Tangent bounds for a 3D quantum dot with 13 electrons (7 up, 6 down) at coupling 1/2

In the 3D continuum and in oscillator units, 13 electrons (7 up, 6 down) have H = Σ (pᵢ² + rᵢ²)/2 + Σ 1/(2rᵢⱼ), with 78 pairs. Bound the lowest energy E.

Final and intermediate bounds are rounded outwards (lower ones down, upper ones up), with their coefficients rounded in the safe direction. Gaps come from the printed bounds.

1. No repulsion. The shells hold 1, 3, 3 up and 1, 3, 2 down, with 16 quanta in all, so E ≥ 16 + 39/2 = 35.5.

2. One tangent. 1/r is convex in r², so 1/r ≥ 3/(2d) − r²/(2d³) for any d > 0, which leaves a solvable oscillator. The sum of rᵢⱼ² is the particle number times the sum of squared distances from the centre of mass, so only the relative modes soften, to a frequency Ω. Here Ω² = 1 − 6.5/d³ and the constant is 58.5/d. Filling shells, the relative modes give at least 34Ω. At and near the optimized d:
d = 2.4: Ω = √(1 − 6.5/2.4³) ≥ 0.7278 and E ≥ 3/2 + 34·0.7278 + 58.5/2.4 ≥ 50.62
d = 2.7: Ω = √(1 − 6.5/2.7³) ≥ 0.8183 and E ≥ 3/2 + 34·0.8183 + 58.5/2.7 ≥ 50.98
d = 3.3: Ω = √(1 − 6.5/3.3³) ≥ 0.9050 and E ≥ 3/2 + 34·0.9050 + 58.5/3.3 ≥ 49.99

3. Onsager's smearing. Smear each electron over a ball of radius 0.43R, which can only lower the repulsion, and add an opposite ball of charge 13 and radius R at their centre of mass. The field's energy is positive, a ball's own is 0.6Q²/radius, and the big one's potential at a distance s is at least 13(3R² − s²)/(2R³). So Σ 1/rᵢⱼ ≥ C/R − Σ rᵢⱼ²/(2R³), with C = 1.5·13² − 0.3·13²·0.43² − 0.6·13² − 0.6·13/0.43 ≥ 124.5, where step 2 had 117.
R = 2.6: Ω = √(1 − 6.5/2.6³) ≥ 0.7938 and E ≥ 3/2 + 34·0.7938 + 62.25/2.6 ≥ 52.43

4. A determinant. Fill the unit oscillator's orbitals, labelled by Cartesian quanta: (0,0,0) (1,0,0) (0,1,0) (0,0,1) (1,1,0) (1,0,1) (0,1,1) for spin up; (0,0,0) (1,0,0) (0,1,0) (0,0,1) (1,1,0) (1,0,1) for spin down. The pair distribution follows from the form factors ⟨a|e^(ik·r)|b⟩, quoted without e^(−x/2), where x = k²/2. Each mode contributes the Laguerre polynomial Lₙ(y) on the diagonal, and the squared modulus (m!/n!)y^(n−m)[Lₘ^(n−m)(y)]² between m < n quanta, with y half the square of that component of k.
Averaged over directions, the square of the diagonal form factors' sum is 169 − 416x/3 + 37.2x² − 376x³/105 + 43x⁴/315.
Exchange removes the sum of all squared moduli, 7 + 2.2x² − 2x³/35 + x⁴/21 (spin up) and 6 + 5x²/3 + 8x⁴/315 (spin down).
Halving the rest, Σ⟨e^(ik·rᵢⱼ)⟩ = (78 − 208x/3 + 50x²/3 − 37x³/21 + 2x⁴/63)e^(−x). By Fourier transformation, xʲe^(−x) adds to ⟨rˢ⟩ the Gaussian's value times (−s/2)(1 − s/2)…(j − 1 − s/2).
In Σ⟨1/rᵢⱼ⟩ the powers of x count as 1, 1/2, 3/4, 15/8, … times √(2/π), which gives (78 − 104/3 + 25/2 − 185/56 + 5/24)·√(2/π) ≤ 42.079.
No particle can lose a quantum, so the centre of mass is in its ground state, and the relative motion has the oscillator energy 16 + 18 = 34, half of it kinetic.

5. The upper bound. Stretching only the relative coordinates by t gives ⟨H⟩ ≤ 3/2 + 17/t² + 17t² + 21.040/t. At t = 1.14, E ≤ 55.14.

Result: 52.43 ≤ E ≤ 55.14. Relative to the trial energy's rise above step 1, 19.64, the gaps are 21.2% (one tangent) and 13.8% (Onsager). The trial state's pairs have an rms distance of 1.14·√(13·34/78) ≈ 2.71 and a mean 1/r of 0.473, where step 2's tangent at d = 2.7 credits them with 0.369.

The smearing and the same determinant at other couplings, with gaps relative to the upper bound's rise above 71/2:
Coupling 0.1: 39.0503 ≤ 3/2 + 34·√(1 − 1.3/2.37³) + 12.45/2.37 ≤ E ≤ 3/2 + 17(1.03² + 1/1.03²) + 4.2079/1.03 ≤ 39.6448, a gap of 14.3%
Coupling 0.3: 45.892 ≤ 3/2 + 34·√(1 − 3.9/2.5³) + 37.35/2.5 ≤ E ≤ 3/2 + 17(1.09² + 1/1.09²) + 12.6237/1.09 ≤ 47.588, a gap of 14.0%
Coupling 0.75: 60.236 ≤ 3/2 + 34·√(1 − 9.75/2.7³) + 93.375/2.7 ≤ E ≤ 3/2 + 17(1.2² + 1/1.2²) + 31.55925/1.2 ≤ 64.085, a gap of 13.5%
Coupling 1.25: 74.85 ≤ 3/2 + 34·√(1 − 16.25/2.96³) + 155.625/2.96 ≤ E ≤ 3/2 + 17(1.32² + 1/1.32²) + 52.59875/1.32 ≤ 80.73, a gap of 13.0%
Coupling 2.5: 107.24 ≤ 3/2 + 34·√(1 − 32.5/3.44³) + 311.25/3.44 ≤ E ≤ 3/2 + 17(1.55² + 1/1.55²) + 105.1975/1.55 ≤ 117.29, a gap of 12.3%

Second case. 13 electrons (7 up, 6 down) have H = Σ (pᵢ² + rᵢ²)/2 + Σ 4/rᵢⱼ, with 78 pairs.

1. No repulsion. As in the last case.

2. One tangent. Here Ω² = 1 − 52/d³ and the constant is 468/d. Filling shells, the relative modes give at least 34Ω. At and near the optimized d:
d = 3.9: Ω = √(1 − 52/3.9³) ≥ 0.3512 and E ≥ 3/2 + 34·0.3512 + 468/3.9 ≥ 133.4
d = 4.9: Ω = √(1 − 52/4.9³) ≥ 0.7469 and E ≥ 3/2 + 34·0.7469 + 468/4.9 ≥ 122.4

3. Onsager's smearing. Smear each electron over a ball of radius 0.43R, which can only lower the repulsion, and add an opposite ball of charge 13 and radius R at their centre of mass. The field's energy is positive, a ball's own is 0.6Q²/radius, and the big one's potential at a distance s is at least 13(3R² − s²)/(2R³). So Σ 1/rᵢⱼ ≥ C/R − Σ rᵢⱼ²/(2R³), with C = 1.5·13² − 0.3·13²·0.43² − 0.6·13² − 0.6·13/0.43 ≥ 124.5, where step 2 had 117.
R = 3.9: Ω = √(1 − 52/3.9³) ≥ 0.3512 and E ≥ 3/2 + 34·0.3512 + 498/3.9 ≥ 141.1

4. A determinant. As in the last case.

5. The upper bound. Stretching only the relative coordinates by t gives ⟨H⟩ ≤ 3/2 + 17/t² + 17t² + 168.32/t. At t = 1.8, E ≤ 155.4.

Result: 141.1 ≤ E ≤ 155.4. Relative to the trial energy's rise above step 1, 119.9, the gaps are 18.3% (one tangent) and 11.9% (Onsager). The trial state's pairs have an rms distance of 1.8·√(13·34/78) ≈ 4.28 and a mean 1/r of 0.300, where step 2's tangent at d = 3.9 credits them with 0.230.

The smearing and the same determinant at other couplings, with gaps relative to the upper bound's rise above 71/2:
Coupling 0.8: 61.758 ≤ 3/2 + 34·√(1 − 10.4/2.75³) + 99.6/2.75 ≤ E ≤ 3/2 + 17(1.22² + 1/1.22²) + 33.6632/1.22 ≤ 65.818, a gap of 13.4%
Coupling 2.4: 104.82 ≤ 3/2 + 34·√(1 − 31.2/3.4³) + 298.8/3.4 ≤ E ≤ 3/2 + 17(1.54² + 1/1.54²) + 100.9896/1.54 ≤ 114.57, a gap of 12.3%
Coupling 6: 181.14 ≤ 3/2 + 34·√(1 − 78/4.4³) + 747/4.4 ≤ E ≤ 3/2 + 17(2² + 1/2²) + 252.474/2 ≤ 199.99, a gap of 11.5%
Coupling 10: 250.74 ≤ 3/2 + 34·√(1 − 130/5.14³) + 1245/5.14 ≤ E ≤ 3/2 + 17(2.3² + 1/2.3²) + 420.79/2.3 ≤ 277.60, a gap of 11.1%
Coupling 20: 393.8 ≤ 3/2 + 34·√(1 − 260/6.42³) + 2490/6.42 ≤ E ≤ 3/2 + 17(2.9² + 1/2.9²) + 841.58/2.9 ≤ 436.7, a gap of 10.7%